Bottom of the lowest band, from local energies, in a tetragonal lattice with space group P4

A particle in the infinite continuum has H = −∇² + V, where

V = 0.2 C₁ − 0.3 C₂ + 0.1 C₃
C₁ = sin z
C₂ = cos x cos z + cos y cos z
C₃ = cos(2x + y) + cos(x − 2y)

The coordinates are the phases bᵢ·r of the cell's reciprocal basis, so ∇² = ∂x² + ∂y² + 1.5∂z², with energies in units of ħ²b₁²/2m. Reciprocal vectors G = (h, j, l) have integer entries, and |G|² = h² + j² + 1.5l². Bound the least energy E₀, which is measured from V's mean.

Bounds and percentage ranges are rounded outwards (lower limits down, upper ones up). Percentages come from the printed numbers.

Term by term V ≥ −(0.2×1 + 0.3×2 + 0.1×2) = −1, and subdividing the cell proves V ≥ v = −0.833. To improve on E₀ ≥ −0.833, write H = (∇ + ∇S)†·(∇ + ∇S) + ε, with S real and periodic. Here ε = V + ∇²S − |∇S|² is the local energy of exp(−S). The first term is nonnegative and annihilates exp(−S), so min ε ≤ E₀ ≤ max ε (Barta).

Build S from C₁, C₂ and C₃. Each symmetrized wave C below has −∇²C = tC, so its coefficient in ∇Cᵢ·∇Cⱼ is that in CᵢCⱼ times (tᵢ + tⱼ − t)/2.

wave | t | size at most
C₁ | 1.5 | 1
C₂ | 2.5 | 2
C₃ | 5 | 2
C₄ = cos x cos y | 2 | 1
C₅ = cos x cos y cos z | 3.5 | 1
C₆ = cos 2x + cos 2y | 4 | 2
C₇ = cos 2x cos z + cos 2y cos z | 5.5 | 2
C₈ = cos 2z | 6 | 1
C₉ = cos(2x + y) sin z + cos(x − 2y) sin z | 6.5 | 2
C₁₀ = cos x sin 2z + cos y sin 2z | 7 | 2
C₁₁ = cos x cos y cos 2z | 8 | 1
C₁₂ = cos 2x cos 2y cos z | 9.5 | 1
C₁₃ = cos(3x − y) + cos(x + 3y) | 10 | 2
C₁₄ = cos 2x cos 2z + cos 2y cos 2z | 10 | 2
C₁₅ = cos(3x + y) cos z + cos(x − 3y) cos z | 11.5 | 2
C₁₆ = cos(4x + 2y) + cos(2x − 4y) | 20 | 2

C₁² = 1/2 − (1/2) C₈, so |∇C₁|² = 3/4 + (3/4) C₈
C₁C₂ = (1/2) C₁₀, so ∇C₁·∇C₂ = −(3/4) C₁₀
C₁C₃ = C₉, so ∇C₁·∇C₃ = 0
C₂² = 1/2 + C₄ + (1/4) C₆ + (1/2) C₈ + C₁₁ + (1/4) C₁₄, so |∇C₂|² = 5/4 + (3/2) C₄ + (1/8) C₆ − (1/4) C₈ − (3/2) C₁₁ − (5/8) C₁₄
C₂C₃ = C₅ + (1/2) C₇ + C₁₂ + (1/2) C₁₅, so ∇C₂·∇C₃ = 2 C₅ + (1/2) C₇ − C₁₂ − C₁₅
C₃² = 1 + C₁₃ + (1/2) C₁₆, so |∇C₃|² = 5 − (5/2) C₁₆

For S = s₁C₁ + s₂C₂ + s₃C₃, ε has mean −0.75 s₁² − 1.25 s₂² − 5 s₃², and its terms include C₁ times 0.2 − 1.5 s₁, C₂ times −0.3 − 2.5 s₂ and C₃ times 0.1 − 5 s₃.

The coefficients 2/15, −0.12 and 0.02 would make ∇²S cancel V. Tuned for a term-by-term estimate, S = 0.13 C₁ − 0.12 C₂ + 0.02 C₃ gives
ε = −0.032675 + 0.005 C₁ − 0.0216 C₄ + 0.0096 C₅ − 0.0018 C₆ + 0.0024 C₇ − 0.009075 C₈ − 0.0234 C₁₀ + 0.0216 C₁₁ − 0.0048 C₁₂ + 0.009 C₁₄ − 0.0048 C₁₅ + 0.001 C₁₆.
The waves add up to at most 0.15648 in size, so E₀ ≥ −0.1892.

Tuned for the true minimum, S = 0.12 C₁ − 0.11 C₂ + 0.02 C₃ gives
ε = −0.027925 + 0.02 C₁ − 0.025 C₂ − 0.01815 C₄ + 0.0088 C₅ − 0.0015125 C₆ + 0.0022 C₇ − 0.007775 C₈ − 0.0198 C₁₀ + 0.01815 C₁₁ − 0.0044 C₁₂ + 0.0075625 C₁₄ − 0.0044 C₁₅ + 0.001 C₁₆.
At (0, 0, 3π/2), ε ≈ −0.0926, and subdivision proves −0.1080 ≤ ε ≤ 0.054 everywhere.

Since min ε is concave in S, it can be maximized numerically, and then proved by subdivision. The listed waves join S in order of their terms' sizes in the last ε above. The shortfall is measured from the upper end of −0.03313 ≤ E₀ ≤ −0.03312, which Ritz's method and a Schur complement give in 433 fully symmetric functions (the ground state is positive, so it has that symmetry).

waves in S | rounded coefficients of C₁, C₂, C₃ | E₀ ≥ | relative shortfall | time
C₁, C₂ and C₃ | 0.12, −0.11, 0.020 | −0.1014 | 206% | 68 ms
+ C₄, C₁₀ | 0.13, −0.12, 0.020 | −0.0656 | 98% | 0.1 s
+ C₅, C₁₁, C₁₄ | 0.13, −0.12, 0.020 | −0.0537 | 62% | 0.2 s
+ C₆, C₇, C₈, C₉, C₁₂, C₁₃, C₁₅, C₁₆ | 0.13, −0.12, 0.020 | −0.0373 | 13% | 3.9 s
+ 16 more from the previous row's ε | 0.13, −0.12, 0.020 | −0.0350 | 5.7% | 1.0 s

Add one wave to C₁, C₂ and C₃ and optimize again, for six of the 13 others. C₄ with a rounded coefficient of −0.018 gives E₀ ≥ −0.0721 (removing 43% of the shortfall), C₁₀ with −0.0026 gives −0.0834 (26%), C₁₁ with 0.0029 gives −0.0947 (9.8%) and C₁₄ with 0.0013 gives −0.0938 (11%). C₅ and C₁₅ each remove little or nothing.

Second-order perturbation theory gives −0.2²×(1/2)/1.5 − 0.3²×(1/2)/2.5 − 0.1²×1/5 ≈ −0.033333, which is provably too low, by 0.61% to 0.65% of |E₀|.